14 s and d bosons between the U(5) and SU(3) limits: the lowest L = 2 level

In the interacting boson model of a nucleus, 14 bosons occupy one s and five d states. With n_d the number of d bosons, d̃_m = (−1)^m d_(−m) and T_k = [d† × d̃] coupled to rank k,
H = 50 n_d − Q·Q − 2 T₃·T₃, Q = d†s + s†d̃ − (√7/2) T₂,
in units of the quadrupole strength. Bound E, the lowest energy with angular momentum L = 2.

After allowing for any numerical error, bounds are rounded outwards (lower ones down, upper ones up), and gaps come from the printed numbers. In the pair matrices, diagonal elements are rounded down, and the others away from zero.

Q is a generator of SU(3), and Q·Q = C/2 − 3L(L + 1)/8, with the Casimir C = λ² + μ² + λμ + 3λ + 3μ. Also T₃·T₃ = τ(τ + 3)/2 − L(L + 1)/10, with τ the d bosons' seniority. So at L = 2, H = f − 0.5 C, with f = 50 n_d − τ(τ + 3) + 3.45, and E is at least the sum of the parts' minima. This L allows τ = 1, 2, 4, 5, 7, … with n_d = τ, τ + 2, …, and f is least at n_d = 1, τ = 1. With C ≤ 28·31 (at λ = 28, μ = 0), E ≥ 49.45 − 434 ≥ −384.55.

H is also a sum over 91 pairs, once one-body terms are shared among 13 partners. On the pair states (s², d²) of spin 0, (sd, d²) of spin 2 and d² of spin 4, the pair Hamiltonian, rounded so that its lowest eigenvalues can only fall, is [−0.7693, −4.4722; −4.4722, 8.9384], [1.0346, 3.7417; 3.7417, 4.3884] and 5.4384, with lowest eigenvalues ≥ −2.5155, −1.3888 and 5.4384. So E ≥ 91·(−2.5155) ≥ −228.92. Fixing ⟨L·L⟩ = 6 gives −157.58. That optimum is no state, since its unrounded moments give ⟨|d†s − s†d̃|²⟩ ≈ −101 and ⟨T₃·T₃⟩ ≈ −8.4.

Squares of one-body operators can't be negative, so they can be subtracted from H first, as can any multiple of L·L − 6, which vanishes in this sector. The best choice, rounded, is O₁†·O₁ + 0.69 (L·L − 6), with O₁ = −0.37 d†s + 0.91 s†d̃ + 0.67 (√7/2) T₂. The pair matrices become [−0.8291, −2.9664; −2.9664, 14.8076], [−0.3802, 3.0648; 3.0648, 8.0254] and −1.3702, with lowest eigenvalues ≥ −1.373, −1.379 and −1.3702. So E ≥ 91·(−1.379) ≥ −125.49. Unrounded, the bound is −125.11. Reoptimized, it falls to −144.98 without the squares of rank 2, while any other one kind can be left out to these digits.

The lowest L = 2 states of the three symmetry limits, and diagonalization (564 states), give upper bounds. The relaxations' moments are uncertified.
source | bound on E | ⟨n_d⟩ | ⟨n_d²⟩ | ⟨Q·Q⟩ | ⟨T₃·T₃⟩
U(5) vibrator | ≤ −46.54 | 1.00 | 1.00 | 93.75 | 1.40
O(6) γ-soft rotor | ≤ 23.84 | 6.20 | 42.23 | 283.36 | 1.40
SU(3) rotor | ≤ 1.21 | 9.02 | 84.75 | 431.75 | 9.14
diagonalization | ≤ −114.46 | 3.75 | 17.72 | 293.74 | 4.17
with squares (30 ms) | ≥ −125.11 | 3.36 | 19.43 | 283.68 | 4.82
pairs and L·L (30 ms) | ≥ −157.58 | 1.54 | 21.61 | 251.48 | −8.36
So −125.11 ≤ E ≤ −114.46, with the lower bound from the unrounded squares, which aren't printed. Relative to the quadrupole energy 293.74, the gaps are 92% for the separate Casimirs, 15% for pairs with ⟨L·L⟩ fixed and 3.6% with squares. Those last two fix only the mean of L·L, and mixing 3/406 of the true L = 28 level into the L = 0 one meets that at the energy (3/406)·494.90 + (403/406)·(−122.56) ≈ −118.00, which no positivity condition could exclude.

Two lower bounds and the upper bound, for even L up to 8:
L | Casimirs | with squares | E ≤
0 | −434.00 | −129.21 | −122.56
2 | −384.55 | −125.11 | −114.46
4 | −332.50 | −115.29 | −99.38
6 | −277.85 | −99.32 | −78.20
8 | −220.60 | −77.00 | −51.45
E(2) − E(0) lies between −2.55 and 14.75, so these bounds don't order the two.